A one-dimensional cluster A₂B₂ with contact forces

The real line holds two bosons A of mass 5 and two bosons B of mass 1. H = Σpᵢ²/2mᵢ + Σgᵢⱼδ(xᵢ − xⱼ) over six pairs (ħ = 1), where g(AA) = 1, g(AB) = −3 and g(BB) = −1. Is A₂B₂ stable, and where is the bottom E of its spectrum?

Decimal bounds, including those on the margin of stability, are rounded outwards (lower ones down, upper ones up). Percentages come from the printed bounds.

A pair of reduced mass μ has the cusp exp(−κ|x|), with κ = −μg: κ(AA) = −1 × 5/2 = −5/2, κ(AB) = 3 × 5/6 = 5/2 and κ(BB) = 1 × 1/2 = 1/2. So AB is bound at −½ × 5/2 × 3 = −15/4 and B₂ is bound at −½ × 1/2 × 1 = −1/4.

Hall–Post: the internal kinetic energy is the sum of the pairs' relative ones with weights (mᵢ + mⱼ)/12, and each weight divides that pair's energy. Dropping the AA repulsion leaves E ≥ −4 × (15/4)/(1/2) − (1/4)/(1/6) = −63/2 = −31.5000.

Barta: E is at least the least Hψ/ψ of any positive ψ. The product ψ of the six cusps cancels every δ, and decays in each gap at the rate a = Σκ of the pairs spanning it. With vᵢ = −∂ᵢ ln ψ/mᵢ, the four orderings up to reflection have
ordering | a | v | Hψ/ψ = −Σ½mv² | probability
AABB | 5/2, 10, 11/2 | −1/2, −3/2, 9/2, 11/2 | −5/8 − 45/8 − 81/8 − 121/8 = −63/2 | 33/289
ABAB | 5/2, 3, 11/2 | −1/2, −1/2, −1/2, 11/2 | −5/8 − 1/8 − 5/8 − 121/8 = −33/2 | 110/289
ABBA | 5/2, 3, 5/2 | −1/2, −1/2, 1/2, 1/2 | −5/8 − 1/8 − 1/8 − 5/8 = −3/2 | 121/289
BAAB | 11/2, 3, 11/2 | −11/2, 1/2, −1/2, 11/2 | −121/8 − 5/8 − 5/8 − 121/8 = −63/2 | 25/289
The least value, in AABB and BAAB, proves E ≥ −63/2 = −31.5000. The probabilities go as 1/Πa, halved for ABBA and BAAB with no separate mirror image, and averaging gives E ≤ −7647/578 ≤ −13.2301.

The v need not be a gradient. Squaring ∂ᵢ + mᵢvᵢ proves E ≥ −max Σ½mv² whenever the separation speeds of two neighbours, before and after their exchange, add up to at least −2g: −2 for AA, 6 for AB and 2 for BB. The optimum rounds to this, with v reversed and negated in mirror images.
ordering | v | Σ½mv²
AABB | −0.3, −1.3, 3.51, 4.51 | 20.7801
ABAB | −1.6, −0.52, 0.67, 5.14 | 20.86725
ABBA | −2.03, −0.5, 0.5, 2.03 | 20.8545
BAAB | −4.42, 0.5, −0.5, 4.42 | 20.7864
In AABB, for instance, AA has 2 × (−1) = −2, AB has 4.81 + 1.19 = 6 with ABAB and BB has 2 × 1 = 2. Hence E ≥ −20.86725.

For an upper bound, let the rate in a gap depend freely on the two groups that it separates: a = 5.7 for A–AB₂, 4.9 for B–A₂B, 9.1 for A₂–B₂ and 6 for AB–AB.
ordering | probability | v | Σ½mv² | contacts Σga
AABB | 0.2469 | −1.14, −0.68, 4.2, 4.9 | 25.23 | 5.7 − 27.3 − 4.9 = −26.5
ABAB | 0.3744 | −1.14, −0.3, 0.22, 4.9 | 15.42 | −17.1 − 18 − 14.7 = −49.8
ABBA | 0.1609 | −1.14, −0.3, 0.3, 1.14 | 6.588 | −17.1 − 6 − 17.1 = −40.2
BAAB | 0.2178 | −4.9, −0.22, 0.22, 4.9 | 24.25 | −14.7 + 6 − 14.7 = −23.4
The unrounded entries give E ≤ −18.4098, and sums of 3, 8 and 24 such functions, with identical particles told apart and then symmetrized, give −18.5186, −19.0451 and −19.0973 (1.3 s).

Against E ≤ −19.0973, relative gaps are 65% for Hall–Post, 65% for Barta and 9.0% for the unrounded v, whose bound is −20.8149 (10 ms). Dropping the AA repulsion lowers that to −22.721. Uncertified, the optimum's multipliers (and the trial state) give probability 0.311 (0.376) to ABAB, 0.329 (0.270) to AABB and 0.280 (0.224) to BAAB, the trial state's three likeliest orderings, while ⟨δ⟩ is 1.04 (2.28) for AA, 3.36 (3.18) for AB and 2.33 (2.24) for BB.

The same bound on the fragments gives thresholds of at least −9.0325 for B + A₂B, −9 for A + AB₂, −15/2 for AB + AB and −1/4 for A₂ + B₂. So A₂B₂ is stable, by at least 10.0648, or about 53% of |E|.